A particle in a polyiamond of 32 triangles

·· ·· ·· ·· ▲A ▼B ▲C ··
·· ▲D ▼E ▲F ▼G ▲H ▼I ▲J
▲K ▼L ▲M ▼N ▲O ▼P ▲Q ▼R
▼S ▲T ▼U ▲V ▼W ▲X ▼Y ▲Z
▲a ▼b ·· ▼c ▲d ▼e ▲f ··

These equilateral triangles of side 1 are joined along their common edges. Bound the lowest eigenvalue λ₁ of the continuum −∇² with hard walls. How fast do the bounds converge?

Bounds are rounded outwards (lower ones down, upper ones up), and the tabulated levels μ are rounded down. Gaps and errors come from the printed numbers.

The area is 8√3, so Faber–Krahn gives λ₁ ≥ 1.311. Along the three lattice directions, chord lengths ℓ are at most (5, 4, 4) in F, G, M, N and U; (4, 4, 4) in H, O, P, Q, V, W, X and Y; (4, 4, 3) in D, E, I, J, L and R. Each chord costs at least π²/ℓ², |∇ψ|² is 2/3 of the three squared derivatives' sum, and no triangle, listed or not, has a smaller Σ1/ℓ² than the first, so λ₁ ≥ (2π²/3)(1/25 + 1/16 + 1/16) ≥ 1.085.

Crouzeix–Raviart functions are linear on each triangle and match only at edge midpoints. Their lowest level μ obeys μu = 16u − 4s, where s sums u over the other edges of an edge's two triangles. By Collatz–Wielandt, the largest s/u for any positive u on the 39 inner edges bounds μ from below:

edge | u | s | s/u ≤
AB | 14 | 38 + 11 = 49 | 3.500
AG | 38 | 14 + 61 + 63 = 138 | 3.632
BC | 11 | 14 + 25 = 39 | 3.546
CI | 25 | 11 + 53 + 27 = 91 | 3.640
DE | 21 | 31 + 44 = 75 | 3.572
DL | 31 | 21 + 29 + 60 = 110 | 3.549
EF | 44 | 21 + 61 + 78 = 160 | 3.637
FG | 61 | 38 + 44 + 78 + 63 = 223 | 3.656
FN | 78 | 44 + 61 + 84 + 96 = 285 | 3.654
GH | 63 | 38 + 61 + 53 + 78 = 230 | 3.651
HI | 53 | 25 + 63 + 78 + 27 = 193 | 3.642
HP | 78 | 63 + 53 + 94 + 74 = 284 | 3.642
IJ | 27 | 25 + 53 + 19 = 97 | 3.593
JR | 19 | 27 + 41 = 68 | 3.579
KL | 29 | 31 + 15 + 60 = 106 | 3.656
KS | 15 | 29 + 25 = 54 | 3.600
LM | 60 | 31 + 29 + 84 + 73 = 217 | 3.617
MN | 84 | 78 + 60 + 73 + 96 = 307 | 3.655
MU | 73 | 60 + 84 + 52 + 69 = 265 | 3.631
NO | 96 | 78 + 84 + 94 + 95 = 351 | 3.657
OP | 94 | 78 + 96 + 95 + 74 = 343 | 3.649
OW | 95 | 96 + 94 + 79 + 78 = 347 | 3.653
PQ | 74 | 78 + 94 + 41 + 57 = 270 | 3.649
QR | 41 | 19 + 74 + 57 = 150 | 3.659
QY | 57 | 74 + 41 + 60 + 32 = 207 | 3.632
ST | 25 | 15 + 52 + 23 = 90 | 3.600
TU | 52 | 73 + 25 + 23 + 69 = 190 | 3.654
Tb | 23 | 25 + 52 + 7 = 84 | 3.653
UV | 69 | 73 + 52 + 79 + 46 = 250 | 3.624
VW | 79 | 95 + 69 + 46 + 78 = 288 | 3.646
Vc | 46 | 69 + 79 + 20 = 168 | 3.653
WX | 78 | 95 + 79 + 60 + 51 = 285 | 3.654
XY | 60 | 57 + 78 + 51 + 32 = 218 | 3.634
Xe | 51 | 78 + 60 + 26 + 22 = 186 | 3.648
YZ | 32 | 57 + 60 = 117 | 3.657
ab | 7 | 23 | 3.286
cd | 20 | 46 + 26 = 72 | 3.600
de | 26 | 51 + 20 + 22 = 93 | 3.577
ef | 22 | 51 + 26 = 77 | 3.500

So μ ≥ 16 − 4×150/41 = 56/41, from QR. Liu's bound 1/λ₁ ≤ 1/μ + (0.1893h)² allows for what such functions miss on triangles of side h. With h = 1 it gives λ₁ ≥ 1.302. From above, take a continuous piecewise linear ψ with these values on the lattice with h = 1/2, where dots lie on the wall:

                     ·   ·   ·
                   ·   3   3   ·
         ·   ·   ·   6   8   5   ·
       ·   5   8  11  13  11   6   ·
     ·   6  11  15  17  16  11   4   ·
   ·   5  11  16  19  18  14   7   ·
 ·   3   8  13  17  18  15   9   ·
   ·   4   7  11  14  14   9   3   ·
     ·   2   ·   7   9   7   ·   ·   ·
   ·   0   ·   ·   4   4   2   ·
 ·   ·   ·       ·   ·   ·   ·   ·

With Σψ² = 5123 and Σψψ′ = 13773 over neighbouring pairs, λ₁ ≤ 32(15369 − 13773)/(15369 + 13773) ≤ 1.753. On finer meshes, the same two methods give:

h | edges | μ | lower | upper | gap/upper | time
1/2 | 174 | 1.55079 | 1.5295 | 1.7449 | 12% | 20 ms
1/4 | 732 | 1.599719 | 1.59400 | 1.67047 | 4.6% | 30 ms
1/8 | 3000 | 1.618787 | 1.61732 | 1.64572 | 1.7% | 80 ms
1/16 | 12144 | 1.626276 | 1.62590 | 1.63688 | 0.67% | 0.7 s (also bounding λ₂ to λ₅)

Given λ₂ ≥ 3.6 from the last mesh, Lehmann–Goerisch with 2673 quartic functions narrows this to 1.631334 ≤ λ₁ ≤ 1.631378.

Against λ₁ ≈ 1.63136, halving h divides the lower bound's error by 2.73, 2.66 and 2.57 in turn, and the upper bound's by 2.90, 2.72 and 2.60. The widest corners are 300°, where ψ grows as r^(3/5), so the factor should tend to 2^(6/5) = 2.30 rather than 4.